Cluster expansion of a lattice gas on the simple cubic lattice: how to share the energy among clusters

The infinite simple cubic lattice consists of the integer points (x, y, z), with metric R² = x² + y² + z². Each site has an occupation n = 0 or 1, and H = Σ V nᵢnⱼ + Σ W nᵢnⱼnₖ − Σ μ nᵢ, counting each pair once, with couplings labelled by symmetry class. W₁ acts on every image of the right triangle (0,0,0), (1,0,0), (0,1,0) (12 per site). W₂ acts on every image of the straight row (0,0,0), (1,0,0), (2,0,0) (3 per site).

class | R² | example | pairs per site
1 | 1 | (0,0,0) to (1,0,0) | 3
2 | 2 | (0,0,0) to (1,1,0) | 6
3 | 3 | (0,0,0) to (1,1,1) | 4

Bound the ground-state energy per site, E₀, for (V₁, V₂, V₃, W₁, W₂, μ) = (3, 2, 3, 1, −1, 24), (6, 1, −1, 1, −1, 28) and (12, 1, −3, 2, 1, 79).

With spatial averages θ = ⟨n⟩, P = ⟨nᵢnⱼ⟩ and T = ⟨nᵢnⱼnₖ⟩, the energy per site is E = 3V₁P₁ + 6V₂P₂ + 4V₃P₃ + 12W₁T₁ + 3W₂T₂ − μθ. If a cluster's energy ε averages to E over its symmetry images, then E₀ ≥ min ε. Equal shares divide each coefficient by the number of such terms in the cluster. Optimized shares, from a linear program, move weight between terms that are congruent under the lattice's symmetries. Consistent marginals also allow differences of congruent products that are not in H, which average to zero too. Every bound is checked exactly on all states. The clusters need not be nested, and a site's letter also stands for its value.

sites | cluster | terms in θ, P₁, P₂, P₃, T₁, T₂ | states up to symmetry
6 | a (1,0,−1), b (0,−1,0), c (0,0,0), d (1,0,0), e (0,1,0), f (1,0,1) | 6, 5, 4, 4, 4, 2 | 21
10 | a (0,0,−1), b (1,0,−1), c (0,−1,0), d (1,−1,0), e (0,0,0), f (1,0,0), g (0,1,0), k (1,1,0), l (0,0,1), m (1,0,1) | 10, 13, 16, 8, 24, 4 | 123
12 | a (0,0,0), b (1,0,0), c (2,0,0), d (0,1,0), e (1,1,0), f (2,1,0), g (0,0,1), k (1,0,1), l (2,0,1), m (0,1,1), o (1,1,1), p (2,1,1) | 12, 20, 22, 8, 44, 4 | 378
13 | a (−1,0,−1), b (0,0,−1), c (0,1,−1), d (−1,−1,0), e (0,−1,0), f (−1,0,0), g (0,0,0), k (1,0,0), l (0,1,0), m (1,1,0), o (0,−1,1), p (0,0,1), r (1,0,1) | 13, 18, 24, 12, 36, 3 | 828

The 6-site cluster can be checked by hand. The table below lists its states up to symmetry, with their sums of the terms in θ, P₁, P₂, P₃, T₁, T₂, and their energies.
For (3, 2, 3, 1, −1, 24), equal shares for (θ, P₁, P₂, P₃, T₁, T₂) are (−4, 9/5, 3, 3, 3, −3/2), which gives ε₁ ≥ −99/10. Adding −(1/5)(a + b + e + f) + (2/5)(c + d) + (3/4)(ad + bc + ce + df) − 3cd, which averages to 0, gives ε₁′ ≥ −42/5.
For (6, 1, −1, 1, −1, 28), equal shares are (−14/3, 18/5, 3/2, −1, 3, −3/2), which gives ε₂ ≥ −68/3. Adding (43/20)(a + b + e + f) − (43/10)(c + d), which averages to 0, gives ε₂′ ≥ −43/3.
For (12, 1, −3, 2, 1, 79), equal shares are (−79/6, 36/5, 3/2, −3, 6, 3/2), which gives ε₃ ≥ −194/3. Adding (199/30)(a + b + e + f) − (199/15)(c + d), which averages to 0, gives ε₃′ ≥ −137/3.

abcdef | sums of its terms | 10ε₁ | 20ε₁′ | 30ε₂ | 60ε₂′ | 30ε₃ | 30ε₃′
000000 | 0, 0, 0, 0, 0, 0 | 0 | 0 | 0 | 0 | 0 | 0
000001 | 1, 0, 0, 0, 0, 0 | −40 | −84 | −140 | −151 | −395 | −196
000011 | 2, 0, 0, 1, 0, 0 | −50 | −108 | −310 | −362 | −880 | −482
000100 | 1, 0, 0, 0, 0, 0 | −40 | −72 | −140 | −538 | −395 | −793
000101 | 2, 1, 0, 0, 0, 0 | −62 | −105 | −172 | −473 | −574 | −773
000110 | 2, 0, 1, 0, 0, 0 | −50 | −96 | −235 | −599 | −745 | −944
000111 | 3, 1, 1, 1, 0, 0 | −42 | −69 | −297 | −594 | −1014 | −1014
001100 | 2, 1, 0, 0, 0, 0 | −62 | −168 | −172 | −860 | −574 | −1370
001101 | 3, 2, 1, 0, 1, 0 | −24 | −81 | −69 | −525 | −528 | −1125
001111 | 4, 3, 2, 1, 2, 0 | 44 | 66 | 4 | −250 | −572 | −970
010010 | 2, 0, 0, 0, 0, 0 | −80 | −168 | −280 | −302 | −790 | −392
010011 | 3, 0, 0, 2, 0, 0 | −60 | −132 | −480 | −573 | −1365 | −768
010110 | 3, 0, 2, 0, 0, 0 | −60 | −120 | −330 | −660 | −1095 | −1095
010111 | 4, 1, 2, 2, 0, 0 | −22 | −33 | −422 | −715 | −1454 | −1255
011010 | 3, 2, 0, 0, 0, 1 | −99 | −168 | −249 | −498 | −708 | −708
011011 | 4, 2, 1, 2, 0, 1 | −49 | −72 | −404 | −679 | −1238 | −1039
011110 | 4, 3, 2, 0, 2, 1 | −1 | −24 | −11 | −280 | −437 | −835
011111 | 5, 4, 3, 2, 3, 1 | 97 | 183 | 32 | −65 | −571 | −770
110011 | 4, 0, 0, 4, 0, 0 | −40 | −96 | −680 | −844 | −1940 | −1144
110111 | 5, 2, 2, 4, 0, 1 | 1 | 24 | −559 | −860 | −1768 | −1370
111111 | 6, 5, 4, 4, 4, 2 | 180 | 360 | 30 | 60 | −660 | −660

For (3, 2, 3, 1, −1, 24), take particles only at (0,0,0), (0,1,0), (0,0,1), with periods (2,0,0), (0,2,0), (0,0,2) (8-site cell, space group P4/mmm). Its moments (θ, P₁, P₂, P₃, T₁, T₂) are (3/8, 1/6, 1/12, 0, 1/24, 1/6), so E₀ ≤ −13/2. The table gives a lowest state of each cluster under equal shares, and its lower bounds. Gaps, in brackets, are relative to the ordering energy (a uniformly random configuration’s energy minus this one’s), −21/8 + 13/2 = 31/8. An entry “same” repeats the bound to its left.

sites | lowest state | equal | optimized | marginals
6 | 011010 | −99/10 (88%) | −42/5 (49%) | same
10 | 0011001100 | −534/65 (44%) | −46/7 (1.8%) | −72/11 (1.2%)
12 | 000101101101 | −471/55 (53%) | −13/2 | same
13 | 1011000001101 | −105/13 (41%) | −72/11 (1.2%) | same

So E₀ = −13/2. On 6 sites equal shares pick 011010, which, averaged over the cluster's symmetries, gives ⟨cd⟩ = 0 but ⟨ad⟩ = 1/2, although these are congruent.

For (6, 1, −1, 1, −1, 28), take particles only where y + z ≡ 0 mod 2 (2-site cell, space group P4/mmm). Its moments are (1/2, 1/6, 1/6, 1/2, 0, 1/6), so E₀ ≤ −25/2. Gaps, in brackets, are relative to the ordering energy, −63/8 + 25/2 = 37/8. Consistent marginals gain nothing over optimized shares on these clusters.

sites | lowest state | equal | optimized
6 | 110011 | −68/3 (220%) | −43/3 (40%)
10 | 1111001111 | −1161/65 (116%) | −25/2
12 | 000111111000 | −1439/110 (13%) | −25/2
13 | 0111010101110 | −1123/78 (41%) | −25/2

So E₀ = −25/2. On 6 sites equal shares pick 110011, which gives ⟨c⟩ = 0 but ⟨a⟩ = 1.

For (12, 1, −3, 2, 1, 79), take vacancies only at (0,0,0), with periods (1,1,1), (1,−1,1), (−1,1,1) (4-site cell, space group Im-3m). Its moments are (3/4, 1/2, 1/2, 3/4, 1/4, 1/2), so E₀ ≤ −159/4. Gaps, in brackets, are relative to the ordering energy, −229/8 + 159/4 = 89/8. Consistent marginals gain nothing over optimized shares on these clusters.

sites | lowest state | equal | optimized
6 | 110011 | −194/3 (224%) | −137/3 (53%)
10 | 1111001111 | −3973/65 (192%) | −159/4
12 | 011101110101 | −6701/165 (7.7%) | −159/4
13 | 1111110111111 | −1259/26 (78%) | −159/4

So E₀ = −159/4.

The linear programs for the two largest clusters took 0.2 s on 12 sites and 0.4 s on 13 sites.